Choosing N-representability conditions beyond P, Q and G: 9 electrons in 8 orbitals of the radical cation of nitrous acid with its O1–N bond stretched to 2.40 Å

HNO₂⁺, the radical cation of nitrous acid (SMILES ON=O, with its heavy atoms numbered from the left), with its O1–N bond stretched from 1.24 to 2.40 Å. It lies in the xy plane. Bond lengths in Å: N–O3 1.14; O1–H 1.00. We keep 9 electrons in 8 delocalized ROHF/cc-pVDZ orbitals of the doublet, named by their main parts, and freeze the other 14. Filled in the mean field: 1 = sp(O1) + σ(O1–H), 2 = π(N–O3), 3 = πz(N–O3), 4 = sp(O1) − σ(O1–H). Half filled: 5 = p(O1). Empty: 6 = πz*(N–O3), 7 = π*(N–O3), 8 = σ*(O1–H).

H = Σ h_pq E_pq + ½ Σ (pq|rs)(E_pq E_rs − δ_qr E_ps), where E_pq = a_p†a_q + b_p†b_q, and a and b annihilate up and down electrons. Our bounds are for this finite model, defined by these rounded integrals, with h_pq = h_qp, (pq|rs) = (qp|rs) = (rs|pq) and all others zero. Repulsion integrals under 15 were replaced by their mean field. All energies are in millihartree.
h11 = −4869, h22 = −3789, h33 = −3768, h44 = −4141, h55 = −4179, h66 = −3344, h77 = −3380, h88 = −3022, h14 = −96, h15 = 46, h17 = 63, h18 = −400, h24 = −22, h25 = 4, h27 = 67, h36 = 77, h45 = −2, h47 = 55, h48 = 473, h57 = −62, h58 = −1, h78 = −30
(11|11) = 774, (11|22) = 177, (11|33) = 173, (11|44) = 694, (11|55) = 742, (11|66) = 195, (11|77) = 205, (11|88) = 611, (22|22) = 642, (22|33) = 591, (22|44) = 183, (22|55) = 184, (22|66) = 547, (22|77) = 583, (22|88) = 155, (33|33) = 643, (33|44) = 178, (33|55) = 180, (33|66) = 589, (33|77) = 544, (33|88) = 152, (44|44) = 698, (44|55) = 660, (44|66) = 199, (44|77) = 210, (44|88) = 582, (55|55) = 796, (55|66) = 204, (55|77) = 215, (55|88) = 548, (66|66) = 628, (66|77) = 576, (66|88) = 170, (77|77) = 625, (77|88) = 177, (88|88) = 656
(14|14) = 149, (15|15) = 141, (18|18) = 88, (23|23) = 26, (26|26) = 17, (27|27) = 179, (36|36) = 183, (37|37) = 17, (45|45) = 40, (48|48) = 124, (58|58) = 25, (67|67) = 25
(11|14) = −18, (11|17) = −16, (11|18) = 123, (11|24) = 28, (11|27) = 26, (11|36) = 26, (11|47) = −37, (11|48) = −108, (11|57) = 44, (22|14) = 16, (22|15) = −16, (22|24) = −31, (22|27) = −74, (22|36) = −65, (22|47) = 28, (22|48) = −16, (22|57) = −26, (22|78) = 15, (33|14) = 15, (33|15) = −15, (33|24) = −27, (33|27) = −61, (33|36) = −75, (33|47) = 25, (33|48) = −15, (33|57) = −23, (44|14) = 28, (44|17) = −15, (44|18) = 55, (44|24) = 27, (44|27) = 25, (44|36) = 24, (44|47) = −38, (44|48) = −93, (44|57) = 36, (55|14) = 38, (55|15) = 16, (55|17) = −17, (55|18) = 121, (55|24) = 25, (55|27) = 28, (55|36) = 28, (55|47) = −35, (55|48) = −125, (55|57) = 47, (66|14) = 17, (66|15) = −21, (66|24) = −18, (66|27) = 28, (66|36) = 35, (66|47) = 21, (66|48) = −17, (66|57) = −23, (66|78) = 15, (77|14) = 20, (77|15) = −22, (77|24) = −19, (77|27) = 41, (77|36) = 30, (77|47) = 23, (77|48) = −20, (77|57) = −25, (77|78) = 17, (88|14) = −98, (88|18) = 44, (88|24) = 24, (88|27) = 21, (88|36) = 21, (88|47) = −31, (88|48) = 21, (88|57) = 30
(14|18) = −24, (14|48) = −66, (15|45) = 29, (15|58) = 38, (18|48) = −66, (23|67) = 20, (24|27) = 16, (26|37) = 17, (27|36) = 147

How cheaply can we bound the energy E of the lowest doublet to within 3? The variational 2-RDM (two-electron reduced density matrix) lower bound, or bootstrap, is a semidefinite program. Its unknowns are the one- and two-body moments (expectation values), and it minimizes ⟨H⟩ under conditions that the true state meets. The moments that it finds, the minimizer, need not be those of any state. They can be taken real, and averaged over spin rotations and the changes of orbitals' signs that leave H unchanged. For an open shell, averaging over rotations makes the program smaller but the bound weaker. We start with the sum rules ⟨N⟩ = 9, ⟨E_pq N⟩ = 9⟨E_pq⟩ and ⟨S²⟩ = ¾, and with ⟨O†O⟩ ≥ 0 for every O that removes two electrons (the P condition), adds two (Q) or moves one (G). At each step we try further conditions, going on to larger ones, up to a limit, if none gains much. We shortlist them by their results, and from that list keep the cheapest that meets the target, or else the cheapest that gains at least two thirds as much as the best.

For orbital 1, say, α1 = a1†a1, β1 = b1†b1, α1′ = 1 − α1, n1 = E11, m1 = 2 − n1, q1 = n1 − 1, S1 is its spin, and z1, s1 and d1 project on zero, single and double occupation. A configuration lists the number of electrons in each orbital. The upper bound comes from a truncated configuration-interaction (CI) trial state, here multireference CISD (up to two electrons moved from 22221000 or 21121110), at −23694.66. Its main configurations, with their weights rounded down, are 22221000 91.2%, 21121110 3.0%, 22021200 2.1%, 20221020 1.9%, 22201002 0.59%, 12211002 0.23%. We build several such states with the help of full CI, which is affordable here, and pick one with a small error. Full CI also guides the search, by showing how much is left to gain. Numbers are computed in floating point unless they are called proved. Proved bounds are rounded outwards. Unproved energies and gains can be off by 1 in their last digit, as we round them so that they add up. Working uses the printed numbers, an expectation value given without working uses the unrounded moments, and a 0 may be a small number rounded.

Step 1. P, Q and G give −23712.18, which leaves a gap of 17.52. We show a few of the moments, rounded, in units of 10⁻³. We mostly pick ones that differ a lot from the trial state's, or that a test below depends on.
moment | meaning | trial state | minimizer
n7 | electrons in π*(N–O3) | 77 | 146
q5 | excess electrons in p(O1) | 0 | −32
z1 | orbital 1 empty | 1 | 5
m2n7 | holes in π(N–O3) times electrons in π*(N–O3) | 120 | 175
m4q5 | holes in orbital 4 times excess electrons in p(O1) | 0 | 35
S5·S7 | spin correlation of p(O1) and π*(N–O3) | 0 | −87
E72² | a pair from π(N–O3) to π*(N–O3) | −278 | −337
Against the trial state, the minimizer changes the terms of H that move no electrons by +30.5. Among the others, it saves most on moving a pair from π(N–O3) to π*(N–O3) (−10.5), then a pair from πz(N–O3) to πz*(N–O3) (−10.1), then an electron from p(O1) to π*(N–O3) (−6.0).

To find the numbered tests, we scan thousands of simple inequalities at the minimizer, and pick a few that it breaks, favouring short ones with a large estimated gain. For contrast, we sometimes add one that it meets.

(1) An odd number of electrons in orbital 4 leaves a net spin. With Y = m4 − 2 q5 − 1 and T = 2 S1 + S4, Y + 2Tz is odd, so its square is at least 1, and averaging over rotations gives 3Y² + 4T² ≥ 3.
⟨Y²⟩ = ⟨5 − m4 + 4 q5 + 2 z4 − 4 s5 − 4 m4q5⟩ = 5000 − 60 + 4(−32) + 2(9) − 4(959) − 4(35) = 854
⟨T²⟩ = ⟨3 s1 + ¾ s4 + 4 S1·S4⟩ = 3(1) + ¾(42) + 4(−2) = 26.5
⟨3Y² + 4T² − 3⟩ = 3(854) + 4(26.5) − 3000 = −332, which is impossible. The trial state gives 19.1.

(2) X = n6 + n7 − m2 − m3, the electrons in π(N–O3), πz(N–O3), πz*(N–O3) and π*(N–O3) less 4, takes integer values, so X² ≥ X.
⟨X⟩ = ⟨n6 + n7 − m2 − m3⟩ = 129 + 146 − 100 − 97 = 78
⟨X²⟩ = ⟨m2 + m3 + n6 + n7 + 2 z2 + 2 z3 + 2 d6 + 2 d7 + 2 m2m3 − 2 m2n6 − 2 m2n7 − 2 m3n6 − 2 m3n7 + 2 n6n7⟩ = 100 + 97 + 129 + 146 + 2(34) + 2(34) + 2(33) + 2(32) + 2(47) − 2(53) − 2(175) − 2(169) − 2(56) + 2(46) = 18
⟨½X(X − 1)⟩ = ½(18) − ½(78) = −30, which is impossible. The trial state gives 0.1.

(3) W = 2 S1·S5 + S1·S4 vanishes unless orbital 1 has an unpaired electron. If only orbital 5 has one too, W ≥ −3/2, and if only 4 has, W ≥ −¾. If both have, W is ¾ in the quartet and −¾ ± ½√3 in the doublets. So, rounding down, W ≥ −(13/8) s1.
⟨(13/8) s1 + 2 S1·S5 + S1·S4⟩ = (13/8)(1) + 2(−3) + (−2) ≈ −6.4, which is impossible. The trial state gives 3.4. Mixing in 6.4/9.8 ≈ 65% of the trial state would repair it, so alone it can close at most that much of the gap.

Erdahl's T1 condition is ⟨O†O + OO†⟩ ≥ 0 for any sum O of products of three annihilators. The three-body terms cancel. T2 is like T1, but for products of a creator followed by two annihilators. T2′ extends T2 by letting each of its two squares add its own single annihilators, on any of the same orbitals, to O. Braces limit O to some orbitals. Three sets in braces give the orbitals for each of O's three factors. Doublet or quartet limits O to that spin. We can ask that a few orbitals have a positive reduced density matrix, with only the electron numbers and spins that the other orbitals can complete. Its higher moments are new unknowns, shared with any other condition on those orbitals.
A condition's cost is its number of Lagrange multipliers: one for an equation or inequality, and r(r + 1)/2 for each spin block with r rows, which makes 6304 for P, Q and G. Its least eigenvalue is that of its matrix at the current minimizer, in the moments' units, with a row for each distinct product of operators. Its gain is the rise in the bound when we add it and solve again. A density matrix has a row for each allowed state. Higher moments are chosen to make the least eigenvalue as large as possible, even where kept conditions share them.
To search for good orbitals for a type of condition, we estimate the gains of many choices, solve with up to three of the most promising, and list the best. Other candidates may just take the orbitals of a numbered test. In all we solve with 16 conditions, and list 11.
condition | cost | least eigenvalue | gain
(3) alone | 1 | – | 0.44
(1) alone | 1 | – | 1.42
(2) alone | 1 | – | 3.93
density matrix of {1,5,8} | 105 | −0.48 | 2.60
T2 on {2,3}†{2,3}{6,7} | 172 | −6.0 | 1.70
(1) for every choice of orbitals | 336 | – | 1.67
(3) for every choice of orbitals | 336 | – | 1.10
T2′ on {2,3,5}†{2,3}{6,7} | 673 | −20 | 2.18
T1 on {1,4,5,7,8} | 875 | −20 | 6.19
density matrix of {2,3,6,7} | 944 | −0.19 | 8.79
doublet T2 on {2,3,5,7}†{6,7}{2,3,6} | 990 | −22 | 1.75
We keep T1 on {1,4,5,7,8}, and the gap falls to 11.33.

Step 2. The unit is now 10⁻⁴.
moment | meaning | trial state | minimizer
d7 | π*(N–O3) doubly occupied | 223 | 308
S5·S6 | spin correlation of p(O1) and πz*(N–O3) | 0 | 239
S5·S7 | spin correlation of p(O1) and π*(N–O3) | −2 | −635
E63² | a pair from πz(N–O3) to πz*(N–O3) | −2866 | −3349
E72² | a pair from π(N–O3) to π*(N–O3) | −2782 | −3306

(4) While π*(N–O3) holds one electron, the other orbitals have spin 0 or 1, to make ½ in all. Then S7·S = ½(S² + S7² − (S − S7)²) is ¾ or −¼. So S7·S ≥ −¼ s7.
⟨S7·S⟩ = ⟨¾ s7 + S1·S7 + S2·S7 + S3·S7 + S4·S7 + S5·S7 + S6·S7 + S7·S8⟩ = ¾(503) + 3 + (−202) + 78 + (−61) + (−635) + (−137) + 6 ≈ −571
⟨¼ s7 + S7·S⟩ = ¼(503) + (−571) ≈ −445, which is impossible. The trial state gives 79. So alone it can close at most 445/524 ≈ 85% of the gap.

(5) The spin of p(O1) can couple to π*(N–O3) only while that holds one electron, and S5·S7 is −¾ in a singlet and ¼ in a triplet. So S5·S7 ≥ −¾ s7.
⟨¾ s7 + S5·S7⟩ = ¾(503) + (−635) ≈ −258, which is impossible. The trial state gives 241. So alone it can close at most 258/499 ≈ 52% of the gap.

We solve with 13 conditions, and list 9.
condition | cost | least eigenvalue | gain
(4) alone | 1 | – | 0.55
(5) alone | 1 | – | 0.23
(5) for every choice of orbitals | 56 | – | 0.52
density matrix of {3,5,6} | 105 | −25 | 0.73
T2 on {2,3,5}†{6,7}{2,3,7} | 681 | −249 | 1.88
quartet T2 on {2,3,5,7}†{2,5,6,7}{3,5,6,7} | 820 | −212 | 1.73
T1 on {2,3,5,6,7} | 875 | −275 | 2.96
density matrix of {2,3,6,7} | 944 | −1.6 | 5.60
doublet T2 on {2,3,5,7}†{6,7}{2,3,6} | 990 | −257 | 1.67
We keep the density matrix of {2,3,6,7}, and the gap falls to 5.73.

Step 3.
moment | meaning | trial state | minimizer
S3·S5 | spin correlation of πz(N–O3) and p(O1) | 0 | 198
S5·S6 | spin correlation of p(O1) and πz*(N–O3) | 0 | 198
S5·S7 | spin correlation of p(O1) and π*(N–O3) | −2 | −559
E75 | an electron from p(O1) to π*(N–O3) | −20 | −214
E72² | a pair from π(N–O3) to π*(N–O3) | −2782 | −2997

(6) An odd number of electrons in p(O1) leaves a net spin. With Y = q5 and T = 2 S3 − S5 + 2 S6, Y + 2Tz is odd, so 3Y² + 4T² ≥ 3.
⟨Y²⟩ = ⟨1 − s5⟩ = 10000 − 9889 = 111
⟨T²⟩ = ⟨3 s3 + ¾ s5 + 3 s6 − 4 S3·S5 + 8 S3·S6 − 4 S5·S6⟩ = 3(332) + ¾(9889) + 3(346) − 4(198) + 8(−214) − 4(198) ≈ 6155
⟨3Y² + 4T² − 3⟩ = 3(111) + 4(6155) − 30000 = −5047, which is impossible. The trial state gives 893. So alone it can close at most 5047/5940 ≈ 85% of the gap.

We solve with 12 conditions, and list 7.
condition | cost | least eigenvalue | gain
(6) alone | 1 | – | 0.49
density matrix of {3,5,6} | 105 | −24 | 0.62
doublet T2 on {4,5}†{2,3}{6,7} | 136 | −235 | 1.10
T2′ on {5}†{2,3}{6,7} | 181 | −235 | 0.89
T1 on {2,3}{6,7}{2,4,5,7,8} | 802 | −259 | 1.83
quartet T2 on {2,4,7,8}†{2,5,6,7}{3,5,6,7} | 820 | −225 | 1.12
density matrix of {2,4,5,7} | 944 | −4.1 | 1.79
We keep T1 on {2,3}{6,7}{2,4,5,7,8}, and the gap falls to 3.90.

Step 4.
moment | meaning | trial state | minimizer
d8 | σ*(O1–H) doubly occupied | 95 | 119
m3n8 | holes in πz(N–O3) times electrons in σ*(O1–H) | 8 | 397
n6n8 | electrons in πz*(N–O3) times electrons in σ*(O1–H) | 8 | 382
S5·S8 | spin correlation of p(O1) and σ*(O1–H) | −9 | −14
E72² | a pair from π(N–O3) to π*(N–O3) | −2782 | −2938
Against the trial state, the minimizer changes the terms of H that move no electrons by +9.4. Among the others, it saves most on moving a pair from π(N–O3) to π*(N–O3) (−2.8), then a pair from πz(N–O3) to πz*(N–O3) (−2.6), then a pair from orbital 4 to σ*(O1–H) (−2.4).

(7) The spin of σ*(O1–H) can't pair fully with orbital 4 and p(O1) at once. They have spin j ≤ 1, and its product with a spin ½ is at least −(j + 1)/2. So S8·(S4 + S5) ≥ −s8.
⟨s8 + S4·S8 + S5·S8⟩ = 2 + (−2) + (−14) = −14, which is impossible. The trial state gives 4.7. So alone it can close at most 14/18.7 ≈ 75% of the gap.

(8) While σ*(O1–H) holds one electron, the other orbitals have spin 0 or 1, to make ½ in all. Then S8·S = ½(S² + S8² − (S − S8)²) is ¾ or −¼. So S8·S ≥ −¼ s8.
⟨S8·S⟩ = ⟨¾ s8 + S1·S8 + S2·S8 + S3·S8 + S4·S8 + S5·S8 + S6·S8 + S7·S8⟩ = ¾(2) + 0 + (−4) + 2 + (−2) + (−14) + (−3) + 5 = −14.5
⟨¼ s8 + S8·S⟩ = ¼(2) + (−14.5) = −14, which is impossible. The trial state gives 7.4. So alone it can close at most 14/21.4 ≈ 65% of the gap.

We solve with 25 conditions, and list 12. From a long list like this one we also drop some at random, but never the best of all.
condition | cost | least eigenvalue | gain
(8) alone | 1 | – | 0.04
(7) alone | 1 | – | 0.15
(8) for every choice of orbitals | 8 | – | 0.04
(7) for every choice of orbitals | 168 | – | 0.15
T2′ on {1,8}†{5}{1,4,8} | 231 | −11 | 0.34
T1 on {2,3,6,7,8} | 875 | −83 | 0.08
T1 on {3,6}{7,8}{2,3,4,5,6,7} | 877 | −78 | 0.15
density matrix of {1,4,5,8} | 944 | −0.22 | 0.73
T1 on {3,6}{1,5,7,8}{1,2,4,7,8} | 2359 | −52 | 0.24
T2′ on {2,3,6,7,8}†{3,6}{6,7,8} | 2470 | −136 | 0.20
quartet T2 on {2,4,5,6,7,8}†{2,4,6,7,8}{3,4,6,7,8} | 4095 | −51 | 0.29
doublet T2 on {2,3,4,6,7,8}†{3,6}{2,3,6,7,8} | 4656 | −117 | 0.35
We keep the density matrix of {1,4,5,8}, and the gap falls to 3.17.

Step 5.
moment | meaning | trial state | minimizer
m3n8 | holes in πz(N–O3) times electrons in σ*(O1–H) | 8 | 364
n6n8 | electrons in πz*(N–O3) times electrons in σ*(O1–H) | 8 | 356
E63² | a pair from πz(N–O3) to πz*(N–O3) | −2866 | −3005
E72² | a pair from π(N–O3) to π*(N–O3) | −2782 | −2934
E54n6 | an electron from orbital 4 to p(O1), times electrons in πz*(N–O3) | 4 | −213

(9) This tests the amplitude for moving an electron from orbital 4 to p(O1) with the T2 operators u = a6†a4a8, v = a6†a1a8 and w = a6†a5a8, writing (u,v) for ⟨u†v + vu†⟩.
(u,u) = ⟨α4α6′α8 + α4′α6α8′⟩ = ⟨½ n8 + ¼ m4n6 − ¼ m4n8 − ¼ n6n8 − ⅓ S4·S6 + ⅓ S4·S8 − ⅓ S6·S8⟩ = ½(239) + ¼(241) − ¼(350) − ¼(356) − ⅓(20) + ⅓(−1) − ⅓(1) ≈ −4.1, which is already impossible
(v,v) = ⟨α1α6′α8 + α1′α6α8′⟩ = ⟨½ n8 + ¼ m1n6 − ¼ m1n8 − ¼ n6n8 − ⅓ S1·S6 + ⅓ S1·S8 − ⅓ S6·S8⟩ = ½(239) + ¼(79) − ¼(111) − ¼(356) − ⅓(10) + ⅓(3) − ⅓(1) ≈ 19.8
(w,w) = ⟨α5α6′α8 + α5′α6α8′⟩ = ⟨¼ n6 + ¼ n8 − ¼ q5n6 + ¼ q5n8 − ¼ n6n8 − ⅓ S5·S6 + ⅓ S5·S8 − ⅓ S6·S8⟩ = ¼(844) + ¼(239) − ¼(−45) + ¼(0) − ¼(356) − ⅓(9) + ⅓(−10) − ⅓(1) ≈ 186
(u,v) = ⟨−a4†a1α6 + a4†a1α8⟩ = ⟨−⅙ E41n6 + ⅙ E41n8 + ⅙ E61E46 − ⅙ E81E48⟩ = −⅙(117) + ⅙(177) + ⅙(−39) − ⅙(−88) ≈ 18.2
(u,w) = ⟨−a5†a4α6 + a5†a4α8⟩ = ⟨−⅙ E54n6 + ⅙ E54n8 + ⅙ E64E56 − ⅙ E84E58⟩ = −⅙(−213) + ⅙(−1) + ⅙(108) − ⅙(1) ≈ 53
(v,w) = ⟨−a5†a1α6 + a5†a1α8⟩ = ⟨−⅙ E51n6 + ⅙ E51n8 + ⅙ E61E56 − ⅙ E81E58⟩ = −⅙(137) + ⅙(3) + ⅙(−51) − ⅙(−2) = −30.5
For O = 3u − 2v − w, (O,O) = 9(−4.1) + 4(19.8) + 186 − 12(18.2) − 6(53) + 4(−30.5) ≈ −430, which is impossible. The trial state gives 349.

(10) Let F be the part of H on πz*(N–O3) and σ*(O1–H), with the mean field of electrons outside (2 in orbital 1, 2 in orbital 2, 2 in orbital 3, 2 in orbital 4, 1 in orbital 5), which makes h66 = −280, h88 = 301.5 and h68 = 0.
Diagonalizing it for each number of electrons and spin that can occur there, and rounding down to eighths, shows that F is at least: (0, 0) 0, (1, ½) −280, (2, 0) 68, (2, 1) 191.5, (3, ½) 709.5, (4, 0) 2007.
With X = n6 + n8 and T = S6 + S8, it follows that F ≥ L = −427 X + 230 X² − 112 T². This is a subsystem constraint.
As plain numbers, the minimizer has ⟨F⟩ = 13.03, ⟨X⟩ = 0.1083, ⟨X²⟩ = 0.253 and ⟨T²⟩ = 0.0263, so ⟨F − L⟩ = 13.03 + 427(0.1083) − 230(0.253) + 112(0.0263) ≈ 4.03, so it holds. The trial state gives 12.03.

We solve with 10 conditions, and list 8.
condition | cost | least eigenvalue | gain
(10) alone | 1 | – | 0.00
(9) with any coefficients | 6 | −31 | 0.03
T2 on {6}†{8}{1,4,5} | 27 | −46 | 0.04
density matrices of all pairs | 420 | −4.1 | 0.00
T1 on {2,3,6,7,8} | 875 | −69 | 0.06
T2′ on {2,3,7,8}†{3,6}{6,7,8} | 1695 | −68 | 0.15
doublet T2 on {2,3,4,6,7,8}†{3,6}{2,3,6,7,8} | 4656 | −106 | 0.31
quartet T2 on {1,2,3,4,5,6,7}†{2,4,6,7,8}{3,4,6,7,8} | 5565 | −66 | 0.26
We keep doublet T2 on {2,3,4,6,7,8}†{3,6}{2,3,6,7,8}, and the gap falls to 2.86.

These five additions cost 8221, and meet the target. Leaving out each addition in turn would lose 0.23, 3.35, 1.25, 0.69 and 0.31. For comparison, P, Q and G would leave 7.25 with all of T1 at a cost of 15792, or 4.60 with all of T2′ at a cost of 164856.

For the member of the multiplet with Sz = S, which S₊ annihilates, instead of the average over rotations, P, Q and G alone would cost 18200 and leave an energy gap of 10.36.

For the conditions that we kept, the Lagrange multipliers write H as a constant plus terms with nonnegative expectation values (a sum-of-squares certificate, too long to print). Rounding them and the trial state, checking in exact arithmetic and rounding the result outwards proves −23697.52 ≤ E ≤ −23694.65.
Evaluating the certificate in the trial state shows where the remaining gap is, rounded so as to add up: 0.05 in P, 0.25 in Q, 0.74 in G, 0.08 in T1 on {1,4,5,7,8}, 0.47 in the density matrix of {2,3,6,7}, 0.19 in T1 on {2,3}{6,7}{2,4,5,7,8}, 0.79 in the density matrix of {1,4,5,8} and 0.29 in doublet T2 on {2,3,4,6,7,8}†{3,6}{2,3,6,7,8}. Full CI gives −23696.16, so 1.50 of the gap is the trial state's own error.